Ground-state positivity for the transverse-field Ising model on a triangle

Each site has a spin ½ with Pauli matrices X, Y, Z, and a string is a product of these. Without a trial state, bound ⟨O⟩ from below in every ground state, for
  (a) H = −Z₁Z₂ − Z₁Z₃ − Z₂Z₃ − X₁ − X₂ − X₃
    O = X₃
  (b) H = Z₁Z₂ + Z₁Z₃ + Z₂Z₃ − 4X₁ − 4X₂ − 4X₃
    O = X₁
  (c) H = −3Z₁Z₂ − 3Z₁Z₃ − 3Z₂Z₃ − 2X₁ − 2X₂ − 2X₃
    O = X₃
  (d) H = −2Z₁Z₂ − 2Z₁Z₃ − 2Z₂Z₃ − X₁ − X₂ − X₃
    O = X₁

Lower bounds are rounded down. Percentages come from the rounded numbers as printed.

(a) No operator A can lower a ground state's energy E₀, so ⟨A†[H, A]⟩ = ⟨A†(H − E₀)A⟩ ≥ 0. Write Re for the Hermitian part. Squares have nonnegative means in any state. Take
  A₁ = 2Z₃ − iY₃
    [H, A₁] = 2Z₁X₃ + 2Z₂X₃ + 4iY₃ − 2Z₃
    Re(A₁†[H, A₁]) = −8 + 2Z₁Z₃ + 2Z₂Z₃ + 10X₃
  A₂ = 9Y₃ + 4iZ₃ − 4iZ₁X₃ − 4iZ₂X₃
    A₂†A₂ = 129 − 72X₃ − 72Z₁Z₃ − 72Z₂Z₃ + 32Z₁Z₂
Let W = 36Re(A₁†[H, A₁]) + A₂†A₂, and compare it with O term by term:
operator | coefficient in W | in 288·O
X₃ | 36·10 − 72 = 288 | 288
Z₁Z₃ | 36·2 − 72 = 0 | 0
Z₂Z₃ | 36·2 − 72 = 0 | 0
Z₁Z₂ | 32 | 0
1 | 36·(−8) + 129 = −159 | 0
So 288·O = W + 159 − 32Z₁Z₂. As ⟨W⟩ ≥ 0 and no string's mean exceeds 1 in size, ⟨O⟩ ≥ (159 − 32)/288 = 127/288 ≥ 0.4409.

Numerically (uncertified) the mean is 0.667, of which the bound proves 66%.

(b) Take
  A₁ = 7Z₁ − 6iY₁
    [H, A₁] = −12X₁Z₂ − 12X₁Z₃ + 56iY₁ − 48Z₁
    Re(A₁†[H, A₁]) = −672 − 72Z₁Z₂ − 72Z₁Z₃ + 680X₁
  A₂ = 9 − 9X₁ + Z₁Z₂ + 2Z₁Z₃ + iY₁Z₂
    A₂†A₂ = 168 − 160X₁ + 36Z₁Z₂ + 36Z₁Z₃ + 4Z₂Z₃ + 4X₁Z₂Z₃
Let W = Re(A₁†[H, A₁]) + 2A₂†A₂:
operator | in W | in 360·O
X₁ | 680 + 2·(−160) = 360 | 360
Z₁Z₂ | −72 + 2·36 = 0 | 0
Z₁Z₃ | −72 + 2·36 = 0 | 0
Z₂Z₃ | 2·4 = 8 | 0
X₁Z₂Z₃ | 2·4 = 8 | 0
1 | −672 + 2·168 = −336 | 0
So 360·O = W + 336 − 8Z₂Z₃ − 8X₁Z₂Z₃. Thus ⟨O⟩ ≥ (336 − 8 − 8)/360 = 8/9 ≥ 0.8888.

Numerically the mean is 0.988, of which the bound proves 90%.

(c) Take
  A₁ = 3Z₃ − iY₃
    [H, A₁] = 6Z₁X₃ + 6Z₂X₃ + 12iY₃ − 4Z₃
    Re(A₁†[H, A₁]) = −24 + 6Z₁Z₃ + 6Z₂Z₃ + 40X₃
  A₂ = 5Y₃ + 2iZ₃ − 2iZ₁X₃ − 3iZ₂X₃
    A₂†A₂ = 42 − 20X₃ − 20Z₁Z₃ − 30Z₂Z₃ + 12Z₁Z₂
Let W = 5Re(A₁†[H, A₁]) + A₂†A₂:
operator | in W | in 180·O
X₃ | 5·40 − 20 = 180 | 180
Z₁Z₃ | 5·6 − 20 = 10 | 0
Z₂Z₃ | 5·6 − 30 = 0 | 0
Z₁Z₂ | 12 | 0
1 | 5·(−24) + 42 = −78 | 0
So 180·O = W + 78 − 10Z₁Z₃ − 12Z₁Z₂. Thus ⟨O⟩ ≥ (78 − 10 − 12)/180 = 14/45 ≥ 0.3111.

Numerically the mean is 0.459, of which the bound proves 68%.

(d) Take
  A₁ = Y₁ + 4iZ₁
    [H, A₁] = 4iX₁Z₂ + 4iX₁Z₃ − 2iZ₁ − 8Y₁
    Re(A₁†[H, A₁]) = −16 + 4Z₁Z₂ + 4Z₁Z₃ + 34X₁
Let W = 7Re(A₁†[H, A₁]):
operator | in W | in 238·O
X₁ | 7·34 = 238 | 238
Z₁Z₂ | 7·4 = 28 | 0
Z₁Z₃ | 7·4 = 28 | 0
1 | 7·(−16) = −112 | 0
So 238·O = W + 112 − 28Z₁Z₂ − 28Z₁Z₃. Thus ⟨O⟩ ≥ (112 − 28 − 28)/238 = 4/17 ≥ 0.2352.

Numerically the mean is 0.333, of which the bound proves 71%.